Boundary terms in a cluster bound for the ionic t–V model on a chain with pentagons and four sites per cell at n = 3/4

Spinless fermions move on an infinite one-dimensional lattice with sites A, B, C and D in each cell. Each cell's bonds, with the far end's cell offset in brackets, are of four types:
  α: A–B
  β: B–C, C–A(1)
  γ: C–D, C–D(1)
  δ: A–B(1)
Coordination numbers are 3 for A and B, 4 for C, and 2 for D.

  H = Σ_bonds [−t T_ij + V n_i n_j] + Σ_sites ε n_i,

with T_ij = c†_i c_j + h.c. and n_i = c†_i c_i. Here t = 1 and V = 2; ε = 0.5 on A and B; ε = −0.5 on C and D. There are n = 3/4 fermions per site, or 3 per cell, and e is the ground-state energy per site.

Take the cluster A0 B0 C0 D0 A1 B1 C1 D1, with sites numbered 1 to 8 in that order. Sites are named by position, so B1 is site B of cell 1. Which equalities between the means of equivalent operators raise its lower bound on e most, starting from equal weights?

Bounds are rounded outwards (lower ones down, upper ones up). Gaps and percentages come from the printed numbers.

Averaging a ground state over the lattice's symmetries keeps its energy and gives equivalent terms equal means. The equivalent sites are A ~ B. So if a cluster operator h has the same total coefficient, for each type of term, as one cell of H − μ Σ n_i, then 4e − 3μ = ⟨h⟩, which is at least the lowest level λ of h over all sectors of particle number. Each bound has its own best μ, and a cluster's means refer to a mixture of the lowest states of h with the right density. The cluster has the bonds α 12 56, β 23 35 67, γ 34 38 78, δ 16. Equal weights give
  h = −0.5(T_12 + T_56) − (2/3)(T_23 + T_34 + T_35 + T_38 + T_67 + T_78) − T_16 + (n_1 n_2 + n_5 n_6) + (4/3)(n_2 n_3 + n_3 n_4 + n_3 n_5 + n_3 n_8 + n_6 n_7 + n_7 n_8) + 2 n_1 n_6 + 0.25(n_1 + n_2 + n_5 + n_6) − 0.25(n_3 + n_4 + n_7 + n_8) − μ[0.5(n_1 + n_2 + n_3 + n_4 + n_5 + n_6 + n_7 + n_8)],
and e ≥ 0.2754 at μ ≈ 4.22. The largest sector has 70 states. Some of the means that should agree are (uncertified)
  n_1 0.811, n_2 0.956, n_5 0.958, n_6 0.249;
  n_3 0.132, n_7 0.956;
  n_4 0.981, n_8 0.958;
  T_12 0.060, T_56 0.203;
  n_1 n_2 0.772, n_5 n_6 0.226;
  T_23 0.376, T_35 0.318, T_67 0.358;
  n_2 n_3 0.090, n_3 n_5 0.100, n_6 n_7 0.206;
  T_34 0.258, T_38 0.374, T_78 0.027;
  n_3 n_4 0.112, n_3 n_8 0.091, n_7 n_8 0.915.

Upper bounds come from trial states. Uncorrelated sites, filled at random so as to minimize just the on-site terms, have energy 1.625. A Hartree–Fock state with about equal densities on equivalent sites gives e ≤ 0.8104. Matrix-product states of bond dimension 16 and 40 give e ≤ 0.8035 and 0.8034. A gap is the distance from a lower bound to 0.8034, relative to the energy 1.625 − 0.8034 = 0.8216 gained over the uncorrelated sites.

If operators F and G are equivalent in the lattice, a multiple of F − G may be added to h, and the best one forces ⟨F⟩ = ⟨G⟩. For the five types of operator whose means disagree most, among simple ones on up to three orbitals, imposing just the most violated relation gives
  n_5 n_7 − n_3 n_6, with mean 0.883: e ≥ 0.6268;
  n_5 n_7 n_8 − n_3 n_6 n_8, with mean 0.853: e ≥ 0.6202;
  n_7 n_8 − n_3 n_8, with mean 0.824: e ≥ 0.6108;
  n_7 − n_3, with mean 0.824: e ≥ 0.6085;
  n_5 − n_6, with mean 0.709: e ≥ 0.4980.
Each step below makes such trials and keeps the best, reoptimizing all coefficients. An arrow is a translation, and ~ another symmetry.
step | F | G | their sites | ⟨F⟩, ⟨G⟩ before | both after | lower bound | its rise as a share of the starting gap
1 | n_5 n_7 | n_3 n_6 | A1 C1 ~ C0 B1 | 0.916, 0.033 | 0.376 | 0.6268 | 67%
2 | n_1 n_2 n_4 | n_5 n_6 n_8 | A0 B0 D0 → A1 B1 D1 | 0.633, 0.271 | 0.465 | 0.6588 | 6.1%
3 | n_7 T_35 | n_3 T_67 | C1 C0 A1 ~ C0 B1 C1 | 0.501, 0.229 | 0.305 | 0.6686 | 1.9%
4 | n_5 T_67 | n_6 T_35 | A1 B1 C1 ~ B1 C0 A1 | 0.677, 0.339 | 0.540 | 0.7032 | 6.6%
5 | T_14 | T_24 | A0 D0 ~ B0 D0 | 0.043, −0.151 | −0.057 | 0.7149 | 2.2%
6 | n_5 T_36 | n_6 T_57 | A1 C0 B1 ~ B1 A1 C1 | −0.109, −0.231 | −0.136 | 0.7170 | 0.4%
7 | n_4 T_35 | n_8 T_23 | D0 C0 A1 ~ D1 B0 C0 | 0.622, 0.502 | 0.646 | 0.7195 | 0.5%
8 | n_4 T_38 | n_8 T_34 | D0 C0 D1 ~ D1 C0 D0 | 0.258, 0.130 | 0.185 | 0.7234 | 0.7%
9 | n_6 T_13 | n_1 T_36 | B1 A0 C0 ~ A0 C0 B1 | −0.004, −0.101 | −0.084 | 0.7247 | 0.2%
10 | T_78 | T_38 | C1 D1 ~ C0 D1 | 0.209, 0.167 | 0.184 | 0.7251 | 0.1%
11 | n_4 T_12 | n_8 T_56 | D0 A0 B0 → D1 A1 B1 | 0.178, 0.149 | 0.163 | 0.7254 | 0.1%
12 | n_2 | n_6 | B0 → B1 | 0.794, 0.769 | 0.779 | 0.7267 | 0.2%
13 | n_6 T_25 | n_1 T_25 | B1 B0 A1 ~ A0 B0 A1 | −0.303, −0.321 | −0.317 | 0.7276 | 0.2%
14 | n_1 T_28 | n_6 T_45 | A0 B0 D1 ~ B1 D0 A1 | −0.109, −0.115 | −0.112 | 0.7278 | 0.04%
15 | n_7 T_36 | n_3 T_57 | C1 C0 B1 ~ C0 A1 C1 | −0.068, −0.073 | −0.069 | 0.7278 | 0%

At step 4 the largest mismatch, 0.359 between T_36 and T_57, would have gained 0.0151, against 0.0346 for the one kept. Steps 1, 2, 3, 4, 5, 6, 7, 8, 9, 11, 13, 14 and 15 bring in operators that h did not contain. Rounded to three decimals, the final certificate, at μ = 8.372, adds to h
  1.342(n_5 n_7 − n_3 n_6) + 0.02(n_1 n_2 n_4 − n_5 n_6 n_8) + 0.903(n_7 T_35 − n_3 T_67) + 0.339(n_5 T_67 − n_6 T_35) + 0.836(T_14 − T_24) + 0.546(n_5 T_36 − n_6 T_57) − 0.205(n_4 T_35 − n_8 T_23) + 0.546(n_4 T_38 − n_8 T_34) + 0.504(n_6 T_13 − n_1 T_36) + 0.238(T_78 − T_38) + 0.351(n_4 T_12 − n_8 T_56) + 1.403(n_2 − n_6) + 0.442(n_6 T_25 − n_1 T_25) + 0.219(n_1 T_28 − n_6 T_45) + 0.088(n_7 T_36 − n_3 T_57).
With 0, 1, 2, … fermions the lowest levels are about 0.00, −6.24, −13.20, −17.14, −20.17, −21.96, −22.204, −22.11, −21.49. The proved minimum gives e ≥ [−22.2045 + 8.372 × 3]/4 ≥ 0.7278.

Optimizing the weights of H's terms imposes 15 relations and gives 0.7264. Whole families add to that:
family | more relations | lower bound | share of that gap closed
+ n_k T_ij | 65 | 0.7280 | 2.1%
+ T_ij | 8 | 0.7280 | 2.1%
+ n_k n_i n_j | 20 | 0.7271 | 0.9%
+ n_i n_j | 8 | 0.7271 | 0.9%
+ the families on up to two orbitals together | 16 | 0.7280 | 2.1%
+ the families on up to three orbitals together | 101 | 0.7280 | 2.1%
The single families' largest mismatches at the optimized weights are n_8 T_14 −0.030 against n_4 T_68 −0.081; T_14 −0.032 against T_24 −0.090; n_1 n_4 n_6 0.550 against n_1 n_6 n_8 0.544; n_1 n_4 0.761 against n_2 n_4 0.757.
The last row took <0.1 s from a warm start, and the 15 chosen relations reach 99.96% of its gain over their starting point.

The gap 0.0754 of the best bound splits among the terms of H by the difference of their uncertified means:
term | coefficient per site | mean in the bound | in the best trial state | part of the gap
n_i on A and B | 0.25 | 0.7840 | 0.8369 | 0.0132
n_i on C | −0.125 | 0.4590 | 0.3592 | 0.0125
n_i on D | −0.125 | 0.9730 | 0.9670 | 0.0008
T_ij on α bonds | −0.25 | 0.1683 | 0.1445 | 0.0060
n_i n_j on α bonds | 0.5 | 0.5936 | 0.6861 | 0.0463
T_ij on β bonds | −0.5 | 0.6651 | 0.5947 | 0.0352
n_i n_j on β bonds | 1 | 0.2471 | 0.2062 | −0.0409
T_ij on γ bonds | −0.5 | 0.1697 | 0.2052 | −0.0178
n_i n_j on γ bonds | 1 | 0.4375 | 0.3347 | −0.1028
T_ij on δ bonds | −0.25 | 0.3923 | 0.1259 | 0.0666
n_i n_j on δ bonds | 0.5 | 0.5745 | 0.6870 | 0.0563

Result: 0.7280 ≤ e ≤ 0.8034, a gap of 9.2%. The lower bound comes from adding the family n_k T_ij, by a separate certificate that is not shown.